A particle in a nonomino

A B C ·
· D E F
G H I ·

A to I are unit squares. Bound the lowest eigenvalue λ of the continuum −∇² in the lettered region, with ψ = 0 on its walls. How is the kinetic energy shared between the directions?

Bounds, including the ranges in percent, are rounded outwards (lower ones down, upper ones up). Gaps and those ranges come from the printed bounds.

Enlarging the region lowers λ, so the enclosing 4×3 box gives λ ≥ π²(1/16 + 1/9) ≥ 1.713. Rounding it into a disc of the same area 9 also lowers it (Faber–Krahn), so λ ≥ 2.4048²π/9 ≥ 2.018. Along a wall-to-wall chord of length ℓ, the kinetic energy is at least π²/ℓ² per unit probability. Summed over the axis-parallel chords through a point, 1/ℓ² is 1/9 + 1/9 = 2/9 in B, C, D, E, H and I; 1/9 + 1 = 10/9 in A, F and G. So λ ≥ 2π²/9 ≥ 2.193.

The inscribed 2×3 rectangle BCDEHI gives λ ≤ 13π²/36 ≤ 3.565. A better trial state mixes the normalized ground states of four rectangles, each extended by zero: u₁ on BCDEHI (2×3, level 3.565), u₂ on ABC (3×1, level 10.97), u₃ on DEF (3×1, level 10.97) and u₄ on GHI (3×1, level 10.97). Where they overlap, (∫uᵢuⱼ, ∫∇uᵢ·∇uⱼ) is (0.290, 0.637) for u₁u₂ and u₁u₄; (0.580, 1.28) for u₁u₃. These are rounded to the safe side, and ψ = 20u₁ + u₂ + 2u₃ + u₄ has ∫ψ² ≥ 475.6 and ∫|∇ψ|² ≤ 1645.18, so λ ≤ 3.460.

Hersch's method gives each shared edge its own number p, and adds p∫ψ² over that edge to the energy on one side and −p∫ψ² on the other, which changes nothing in total. Each square then separates into intervals with these Robin coefficients at their ends (∞ at walls), and λ is at least the lowest square's level. The table gives each interval's two coefficients and its ground state, with rounded constants and coordinates measured within the square, and adds up the exact levels, each rounded down.

square | x ends: ground state | y ends: ground state | level ≥
A | (∞, −2.65): sinh(2.62x) | (∞, ∞): sin(πy) | −6.876 + 9.869 = 2.993
B | (2.65, −0.13): sin(1.07x + 0.38) | (−0.3, ∞): sin(1.35(1−y)) | 1.138 + 1.829 = 2.967
C | (0.13, ∞): sin(1.65(1−x)) | (−0.91, ∞): sin(0.515(1−y)) | 2.720 + 0.265 = 2.985
D | (∞, −0.03): sin(1.55x) | (0.3, 0.3): cos(0.756y − 0.38) | 2.407 + 0.571 = 2.978
E | (0.03, 2.65): sin(1.18(1−x) + 0.42) | (0.91, 0.91): cos(1.25y − 0.63) | 1.387 + 1.574 = 2.961
F | (−2.65, ∞): sinh(2.62(1−x)) | (∞, ∞): sin(πy) | −6.876 + 9.869 = 2.993
G | (∞, −2.65): sinh(2.62x) | (∞, ∞): sin(πy) | −6.876 + 9.869 = 2.993
H | (2.65, −0.13): sin(1.07x + 0.38) | (∞, −0.3): sin(1.35y) | 1.138 + 1.829 = 2.967
I | (0.13, ∞): sin(1.65(1−x)) | (∞, −0.91): sin(0.515y) | 2.720 + 0.265 = 2.985

Hence λ ≥ 2.961, set by E. Subdividing tightens this. Each row below uses the optimal p on its grid for the lower bound, and Rayleigh–Ritz with piecewise biquadratic functions for the upper one. Graded parts grow as 1:3:5:… from both ends.

parts per side | numbers p | functions | lower | upper | gap/upper | time
1 | 10 | 21 | 2.972 | 3.214 | 7.5% | 7 ms
2 equal | 56 | 113 | 3.027 | 3.175 | 4.7% | 10 ms
4 equal | 256 | 513 | 3.089 | 3.161 | 2.3% | 30 ms
8 equal | 1088 | 2177 | 3.123 | 3.156 | 1.0% | 0.1 s
8 graded | 1088 | 2177 | 3.137 | 3.153 | 0.51% | 0.1 s
16 graded | 4480 | 8961 | 3.1477 | 3.1521 | 0.14% | 0.6 s

The certificate's 2.961 closes 80% of the gap between the chords' 2.193 and the upper bound 3.1521.

Let T be the ground state's kinetic energy along the x axis. Multiplying that term by t is the same as dividing lengths along the axis by √t, and the new level is at most 3.1521 + (t − 1)T.

t | lower | upper | hence
0.25 | 1.6604 | 1.6619 | T ≤ 1.99
0.64 | 2.4607 | 2.4651 | T ≤ 1.93
0.81 | 2.7894 | 2.7952 | T ≤ 1.91
1.21 | 3.5249 | 3.5341 | T ≥ 1.77
1.44 | 3.927 | 3.939 | T ≥ 1.76
4 | 7.830 | 7.862 | T ≥ 1.55

With 3.1477 ≤ λ ≤ 3.1521, T is 56% to 61% of λ along x (the best trial state has 58.7%).